Second-order bounds on the electron repulsion of borepin

Borepin, C₆H₇B, is the planar ring BH–CH–CH–CH–CH–CH–CH, numbered 1 to 7 in that order. The ring atoms lie on a circle in the yz plane, with z pointing from its centre to B1 and numbers increasing from +z towards +y, and outside bonds are radial. Its bonds, and their symmetric copies, are B1–C2 = 1.53, C2–C3 = 1.38, C3–C4 = 1.42, C4–C5 = 1.38, B–H = 1.19 and C–H = 1.09 Å. Ĥ is the Coulomb Hamiltonian of 6 π electrons (42 more are frozen) in 7 orbitals: π₁² π₂² π₃² of Hartree–Fock (RHF) in cc-pVDZ, and the 4 virtual π combinations closest to the STO-3G space. Its rounded integrals define a finite-basis problem, not the continuum one. Energies are in Eh, with totals counted from E(RHF) = −255.954 Eh. The Fock levels are π₁ −0.479 (25% each on C4 and C5), π₂ −0.373 (28% each on C3 and C6), π₃ −0.315, π₄ 0.151 (25% each on C2 and C7), π₅ 0.170 (42% on B1), π₆ 0.417 (25% each on C4 and C5) and π₇ 0.442 (41% on B1). Percentages are uncertified weights of orbitals on atoms and, below, of vectors in excitations i → a of the RHF determinant (only the largest are listed).

ψ is the lowest of 254 ¹A₁ states (in C₂v), and A is the electron repulsion, Σ1/r_ij over pairs of the 6 active electrons (in Eh). Operators are projected on these states. Enclose ⟨A⟩ in ψ with a width quadratic in the error of the trial states φ: configuration interaction truncated by excitation rank. A sharp floor under the second level may be used. Bounds are rounded outwards. Widths are taken from the printed bounds; other table entries, intermediate steps and diagnostics use unrounded values.

As exceptions, shares of the width and ratios quoted in the text come from the printed numbers. The bound s on the sine of φ's angle to ψ is rounded up.

On the ¹A₁ states, verified factorizations give A₋ = 3.31 ≤ A ≤ A₊ = 5.31. The second ¹A₁ level (46% π₃ → π₅), rounded down, is β = 0.154. A verified Cholesky factorization of Ĥ − β plus a rank-one term proves that only ψ lies below it (this step needs the whole matrix, and is not timed below). Let E and a be the means in φ, r = (Ĥ − E)φ, σ = ‖r‖ and f = (A − a)φ. By Temple and Eckart, the sine of φ's angle to ψ is at most s = σ/√(σ² + (β − E)²).

For x ⊥ φ, subtracting [Ĥ, |x⟩⟨φ| − |φ⟩⟨x|] from A leaves ⟨A⟩ unchanged since ψ is an eigenstate (the hypervirial theorem). In φ, the mean becomes a′ = a − 2⟨r, x⟩ and the spread ρ = ‖f − Kx‖, where K is Ĥ − E projected off φ. Splitting ψ along and across φ then puts ⟨A⟩ between a′ ∓ 2sρ + s²(A∓ − a′ ∓ 2σ‖x‖), and solving Kx ≈ f removes the term linear in s.

CISDTQ has E = −0.0728 and σ = 0.01138, so s = 0.01138/√(0.01138² + 0.2268²) ≈ 0.0502. It has a = 3.52732, ‖f‖ = 0.2022 and ⟨r, f⟩ = 0.000123. On f, K has mean 0.71825 and root mean square 0.76047, so the best multiple is x = (0.71825/0.76047²) f = 1.24 f, with ρ = 0.2022×√(1 − (0.71825/0.76047)²) ≈ 0.0664. With x minimizing ρ among m vectors f, Kf, …:
m | ms | ρ | ‖x‖ | a′ | 2sρ | lower | upper
0 | – | 0.202 | 0 | 3.52732 | 0.0203 | 3.506 | 3.553
1 | 2 | 0.0664 | 0.251 | 3.52701 | 0.00666 | 3.519 | 3.539
2 | 5 | 0.0288 | 0.312 | 3.52714 | 0.00289 | 3.523 | 3.535
4 | 9 | 0.00877 | 0.336 | 3.52706 | 0.000879 | 3.5256 | 3.5325
8 | 13 | 0.000957 | 0.342 | 3.52707 | 9.60×10⁻⁵ | 3.5264 | 3.5317
16 | 18 | 1.50×10⁻⁵ | 0.342 | 3.52708 | 1.51×10⁻⁶ | 3.5265 | 3.5316

At m = 8 the bounds are 3.52707 − 9.60×10⁻⁵ − 0.00251×(0.217 + 0.0078) and 3.52707 + 9.60×10⁻⁵ + 0.00251×(1.783 + 0.0078). The two terms in ρ are then 3.6% of the width, against 86% at m = 0. The last x is 24% π₃ → π₅, 20% π₂ → π₄ and 6.4% π₁ π₃ → π₄ π₆, and its largest contributions to a′ − a are −0.00011 (π₁² π₂² π₃² → π₄² π₅² π₆²), −4.9×10⁻⁵ (π₁² π₂² π₃² → π₄² π₅ π₆² π₇) and −2.6×10⁻⁵ (π₁² π₂² π₃² → π₄² π₆² π₇²).

Diagonalization gives 3.5271, from which these errors are counted. Each row uses the first m within 15% of its best width (before clipping to A's range), and the last column divides its width by 0.126, the distance from RHF's 3.653 to the uncertified true 3.527 (A₋ or A₊ marks a bound no better than that):
φ | dimension | σ | s | error of a | of the last a′ | width at m = 0 | m used | lower | upper | relative width
RHF | 1 | 0.233 | 0.835 | 0.13 | −0.034 | 2.0 | 2 | A₋ | 5.1 | 14
CISD | 49 | 0.0773 | 0.329 | 0.012 | −0.00075 | 0.49 | 4 | 3.48 | 3.74 | 2.1
CISDT | 131 | 0.0717 | 0.306 | 0.011 | −0.00065 | 0.44 | 4 | 3.49 | 3.71 | 1.7
CISDTQ | 218 | 0.0114 | 0.0502 | 0.00023 | −1.1×10⁻⁵ | 0.047 | 8 | 3.5264 | 3.5317 | 0.042
CISDTQ5 | 248 | 0.0101 | 0.0445 | 0.00019 | −9.8×10⁻⁶ | 0.041 | 8 | 3.5265 | 3.5307 | 0.033

From CISD to CISDTQ5, s falls 7.4-fold, the plain width 12-fold and the corrected one 62-fold. The RHF value, 3.65261, is first excluded by CISDTQ, and CISDTQ5 proves that correlation in this space lowers ⟨A⟩ by 0.1219 to 0.1262 Eh.